Rabi model with a Stark term: bounds on ⟨a†a⟩

A doublet (σz = ±1, σ₊ = σ₋† = |↑⟩⟨↓|) couples to an untruncated oscillator a. In units of a's quantum,
H = a†a + 2.5σz + 0.1σz a†a + 0.6(a + a†)(σ₊ + σ₋).
Enclose ⟨a†a⟩ in the lowest of the states that H connects to |0,↓⟩ (no quanta).

Bounds are rounded outwards (lower ones down, upper ones up), and pivots are rounded down. Widths come from the printed numbers.

aσ₊ annihilates |0,↓⟩, and a†σ₊ and a†σ₋ alternately generate |0,↓⟩, |1,↑⟩, |2,↓⟩, |3,↑⟩, |4,↓⟩, …. In this chain d(n) = ⟨n|H|n⟩ and β(n) = ⟨n−1|H|n⟩², counting sites from 0.
|2j,↓⟩: d(2j) = 2j − 2.5 − 0.1(2j) = 1.8j − 2.5, β(2j) = 0.36(2j).
|2j+1,↑⟩: d(2j+1) = (2j+1) + 2.5 + 0.1(2j+1) = 2.2j + 3.6, β(2j+1) = 0.36(2j+1).
Thus d = −2.5, 3.6, −0.7, 5.8, 1.1, 8, 2.9, 10.2, … and β = 0, 0.36, 0.72, 1.08, 1.44, 1.8, 2.16, 2.52, ….

The lowest state is a trial state for H + εa†a, whose lowest level therefore obeys E(ε) ≤ E(0) + ε⟨a†a⟩. So E(0) is needed from above, and E(±ε) from below. The state ψ = (200, −21, 10, −1) has Σψ² = 40542 and Σdψ² = −100000 + 1587.6 − 70 + 5.8 = −98476.6, and the links subtract 2(4200√0.36 + 210√0.72 + 10√1.08) ≥ 5417.1, so ⟨H⟩ ≤ (−98476.6 − 5417.1)/40542 ≤ −2.5626. Its own value of a†a, (441 + 200 + 3)/40542 ≈ 0.0159, is no bound.

For ε = 0.05, d(2j) = 1.9j − 2.5 and d(2j+1) = 2.3j + 3.65. For any weight q > 0, a link can lower the energy by at most qψ(n)² + (β/q)ψ(n−1)², by a completed square. So H ≥ diag R, with R(n) = d(n) − q(n) − β(n+1)/q(n+1) and q(0) = 0. The weights q(2j) = 0.64(2j) and q(2j+1) = 0.64(2j+1) give
R(2j) = 1.9j − 2.5 − 0.64(2j) − 0.5625 = 0.62j − 3.0625,
R(2j+1) = 2.3j + 3.65 − 0.64(2j+1) − 0.5625 = 1.02j + 2.4475.
Beyond site 3, R(n) ≥ R(4) = −1.8225 ≥ x = −2.562, so there the pivots of H − x, eliminated inwards by p(n) = d(n) − x − β(n+1)/p(n+1), are at least q(n). From q(4) = 2.56, rounding down:
p(3): 8.512 − 1.44/2.56 → 7.9495
p(2): 1.962 − 1.08/7.9495 → 1.8261
p(1): 6.212 − 0.72/1.8261 → 5.8177
p(0): 0.062 − 0.36/5.8177 → 0.0001
All are positive, so E(0.05) ≥ −2.562.

For ε = −0.05, d(2j) = 1.7j − 2.5 and d(2j+1) = 2.1j + 3.55. The same q gives R(2j) = 0.42j − 3.0625 and R(2j+1) = 0.82j + 2.3475. Beyond site 3, R(n) ≥ R(4) = −2.2225 ≥ x = −2.5636, and from q(4) = 2.56:
p(3): 8.2136 − 1.44/2.56 → 7.6511
p(2): 1.7636 − 1.08/7.6511 → 1.6224
p(1): 6.1136 − 0.72/1.6224 → 5.6698
p(0): 0.0636 − 0.36/5.6698 → 0.0001
So E(−0.05) ≥ −2.5636.

Hence ⟨a†a⟩ ≥ (−2.562 + 2.5626)/0.05 = 0.012 and ⟨a†a⟩ ≤ (−2.5626 + 2.5636)/0.05 = 0.02. With more digits in the energies, and ⟨a†a⟩ ≈ 0.0161 as the scale:
last site kept | ε | lower | upper | width/⟨a†a⟩
1 | ±0.1 | −0.05 | 1.85 | 118
1 | ±0.01 | −0.57 | 0.60 | 73
1 | ±0.001 | −5.8 | 5.9 | 727
3 | ±0.1 | 0.0149 | 0.0176 | 0.17
3 | ±0.01 | 0.0135 | 0.0187 | 0.32
3 | ±0.001 | −0.009 | 0.041 | 3.1
7 | ±0.1 | 0.0151 | 0.0173 | 0.14
7 | ±0.01 | 0.01600 | 0.01622 | 0.014
7 | ±0.001 | 0.016098 | 0.016120 | 0.0014

The curvature −E″(0) ≈ 0.021 adds about 0.021|ε| to the width at small ε, while errors in the energies are divided by |ε|. From the row with last site 7 and ε = ±0.001, 0.016098 ≤ ⟨a†a⟩ ≤ 0.016120.